A renormalized lower bound for a spin-½ chain with YXY, XZ and ZX terms

Each site n ∈ ℤ has a spin ½, with Pauli matrices Xₙ, Yₙ, Zₙ, and

H = Σₙ [−YₙXₙ₊₁Yₙ₊₂ + XₙZₙ₊₁ + ZₙXₙ₊₁].

Bound the ground-state energy per site, e, by consistent marginals that a matrix-product tensor compresses.

Bounds are rounded outwards (lower ones down, upper ones up). Gaps come from the printed numbers.

Take the matrix-product state with A(↑) = [[7, −2], [2, −1]] and A(↓) = [[−3, −4], [4, 2]]. On the entries 11, 12, 22 of a symmetric M, its transfer map M → ΣAMAᵀ is [[58, −4, 20], [2, −33, −6], [20, 12, 5]], with leading eigenvalue 64.70. Contracting with the left and right fixed points [[0.749, 0.0001], [0.0001, 0.251]] and [[0.749, −0.0001], [−0.0001, 0.251]] (shown rounded) gives ⟨YₙXₙ₊₁Yₙ₊₂⟩ = 0.21491, ⟨XₙZₙ₊₁⟩ = −0.60146 and ⟨ZₙXₙ₊₁⟩ = −0.60146, so e ≤ −1.4178. Bond dimension χ = 48 gives e ≤ −1.5193. The best product state found has −1.0000, which puts the correlation energy at about 0.5193. Gaps to −1.5193, in brackets below, are fractions of that.

Minimizing the energy over density matrices of a window whose left and right marginals agree gives e ≥ −1.927 on 3 sites (79%), −1.648 on 4 (25%), −1.614 on 5 (18%), −1.538 on 6 (3.6%) and −1.530 on 7 (2.1%), the last in 3 s.

Beyond six sites, keep only ω = (1⊗W⊗1)ρ(1⊗W⊗1)ᵀ, of side 4χ², where W sends the inner spins to the product of their matrices: ↑↑ → [[45, −12], [12, −3]], ↑↓ → [[−29, −32], [−10, −10]], ↓↑ → [[−29, 10], [32, −10]], ↓↓ → [[−7, 4], [−4, −12]], and so on. If R and L multiply in one more spin's matrix on the right and on the left, the next length's ω′ ⪰ 0 has tr_right ω′ = (1⊗R)ω(1⊗R)ᵀ and tr_left ω′ = (L⊗1)ω(L⊗1)ᵀ. The true state meets all these conditions whatever the tensor, so each entry below is a lower bound on e. A column ends when it stalls, closes the gap or grows costly.

sites | side of ρ | the tensor above | a χ = 3 tensor with energy −1.501 | a χ = 4 tensor with energy −1.5119
8 | 256 | −1.536 (3.2%), 0.3 s | −1.5288 (1.8%), 0.6 s | −1.5264 (1.4%), 4 s
12 | 4096 | −1.535 (3.0%), 0.5 s | −1.5269 (1.5%), 1 s | −1.5218 (0.48%), 12 s
16 | 65536 | −1.535 (3.0%), 0.6 s | −1.5268 (1.4%), 3 s | −1.5213 (0.39%), 25 s
24 | 2²⁴ | not run | not run | −1.5211 (0.35%), 47 s

Compression leaves a gap of 0.0018 at best in this table, 5.9 times smaller than the 0.0107 of seven full sites. A random χ = 2 tensor gives −1.537 (3.4%) on 12 sites. Altogether −1.5211 ≤ e ≤ −1.5193. The lower bound comes from the table's entry for 24 sites and χ = 4, and the upper from the state with χ = 48, by separate certificates that are not printed.

uncertified mean | optimum on 24 sites, χ = 4 | a trial state of large χ
YₙXₙ₊₁Yₙ₊₂ | 0.3939 | 0.3873
XₙZₙ₊₁ | −0.5636 | −0.5660
ZₙXₙ₊₁ | −0.5636 | −0.5660